How much charge puts NeF¹⁸⁺'s 2pπ level at −32?

An electron in ℝ³ has H = −½Δ − λ(10/r_A + 9/r_B) in atomic units, with A and B fixed 0.25 apart. 2pπ is the lowest level with axial angular momentum 1. We enclose the coupling λ at which its energy is −32.

Bounds are rounded outwards (lower ones down, upper ones up), and the denominator ⟨P·WP⟩ is rounded down. Gaps come from the printed bounds.

Put ξ = (r_A+r_B)/0.25, η = (r_B−r_A)/0.25 and ψ = (x+iy)e^(−ξ)P(ξ,η), with AB along z. Times 2r_Ar_B, the equation becomes LP = λWP, with W = 4.75ξ + 0.25η ≥ 4.5 and
LP = −(ξ²−1)(P_ξξ − 2P_ξ) − 4ξ(P_ξ − P) − (1−η²)(P_ηη − P) + 4ηP_η.
L is symmetric for the weight [(ξ²−1)(1−η²)]e^(−2ξ), under which ξ and η are independent, with ⟨ξ⟩ = 13/6, ⟨ξ²⟩ = 16/3, ⟨ξ³⟩ = 15, ⟨ξ⁴⟩ = 289/6, ⟨η²⟩ = 1/5, ⟨η⁴⟩ = 3/35, ⟨η⁶⟩ = 1/21 and ⟨η⁸⟩ = 1/33.

λ is the lowest eigenvalue of this problem, and Temple's bound needs a floor ρ under the second. The values of 1/λ are the eigenvalues of the attraction relative to −½Δ + 32. For one charge Z they are (1/8)Z times 1/2 (once), 1/3, 1/4, …, from hydrogen's levels at m = 1. By Weyl's inequality, the sum's second is at most A's second plus B's first. So 1/λ₂ ≤ (5/4)(1/3) + (9/8)(1/2), and ρ = 48/47 will do. Adding the two top ones already gives λ ≥ 16/19.

L acts as
L(1) = 1 + 4ξ − η²,
L(ξ) = −2 − 3ξ + 6ξ² − ξη²,
L(η²) = −2 + 11η² + 4ξη² − η⁴,
L(η) = 5η + 4ξη − η³,
so P = 15 + ξ + η + 2η² has LP = 9 + 57ξ + 5η + 6ξ² + 4ξη + 7η² + 7ξη² − η³ − 2η⁴ and WP = 71.25ξ + 3.75η + 4.75ξ² + 5ξη + 0.25η² + 9.5ξη² + 0.5η³.
Then ⟨P·LP⟩/⟨P·WP⟩ ≈ 3027.114/3298.030, the mean, is between 0.91785 and 0.91786, so λ ≤ 0.91786. The residual f = LP − 0.92WP is
9 − 8.55ξ + 1.55η + 1.63ξ² − 0.6ξη + 6.77η² − 1.74ξη² − 1.46η³ − 2η⁴.
Averaged over η, f² is about 105.241 − 182.296ξ + 112.580ξ² − 29.0075ξ³ + 2.65690ξ⁴, and its exact coefficients give ⟨f²⟩ ≤ 3.56. The variance is at most ⟨f²/W⟩/⟨P·WP⟩, and W ≥ 4.5 puts that under 3.56/(4.5×3298.030) ≤ 0.000240. Temple's bound, mean − variance/(ρ − mean), is λ ≥ 0.91785 − 0.000240/(48/47 − 0.91786) ≥ 0.9155.

Goerisch's device recovers what W ≥ 4.5 wastes: for any polynomial w, ⟨f²/W⟩ ≤ 2⟨fw⟩ − ⟨Ww²⟩ + ⟨(f−Ww)²⟩/4.5. From 0.792 at w = 0, the best w of degrees (0,1) in ξ and η gives 0.760 (λ ≥ 0.91562), (1,2) gives 0.520 (λ ≥ 0.91632), (1,4) gives 0.516 (λ ≥ 0.91633), (2,6) gives 0.333 (λ ≥ 0.91687) and (4,8) gives 0.282 (λ ≥ 0.91702).

At w = 0, dropping any term but the 15 from 15 + ξ + η + 2η² leaves [0.899, 0.920] without ξ, [0.906, 0.919] without 2η² and [0.9136, 0.9182] without η.

Lehmann's method maximizes Temple's bound over all P of given degrees in ξ and η, still with ρ = 48/47. The small w has the same degrees as P, and the large w, which the gap refers to, one more in ξ and two more in η. Each row raises whichever degree turns out to help more.
degrees | λ ≥ (small w) | λ ≥ (large w) | λ ≤ | gap/λ | time
(0,0) | 0.892 | 0.905 | 0.920 | 1.6% | 2 ms
(1,0) | 0.9058 | 0.9123 | 0.9186 | 0.69% | 3 ms
(2,0) | 0.9069 | 0.9129 | 0.9186 | 0.62% | 5 ms
(2,1) | 0.9085 | 0.9135 | 0.9183 | 0.52% | 10 ms
(2,2) | 0.91756 | 0.91764 | 0.91779 | 0.016% | 20 ms
(3,2) | 0.917722 | 0.917748 | 0.917785 | 0.0040% | 40 ms
(4,2) | 0.917752 | 0.917767 | 0.917784 | 0.0019% | 60 ms
(4,3) | 0.9177682 | 0.9177743 | 0.9177833 | 0.00098% | 0.1 s
(5,3) | 0.9177749 | 0.9177787 | 0.9177832 | 0.00049% | 0.2 s

By scaling, charges 10 and 9 at the distance 0.25λ have the energy (−32)/λ². By the virial theorem, distance times energy falls as they part, so NeF¹⁸⁺ at 0.25 has 2pπ below (−32)/0.917784 ≤ −34.86.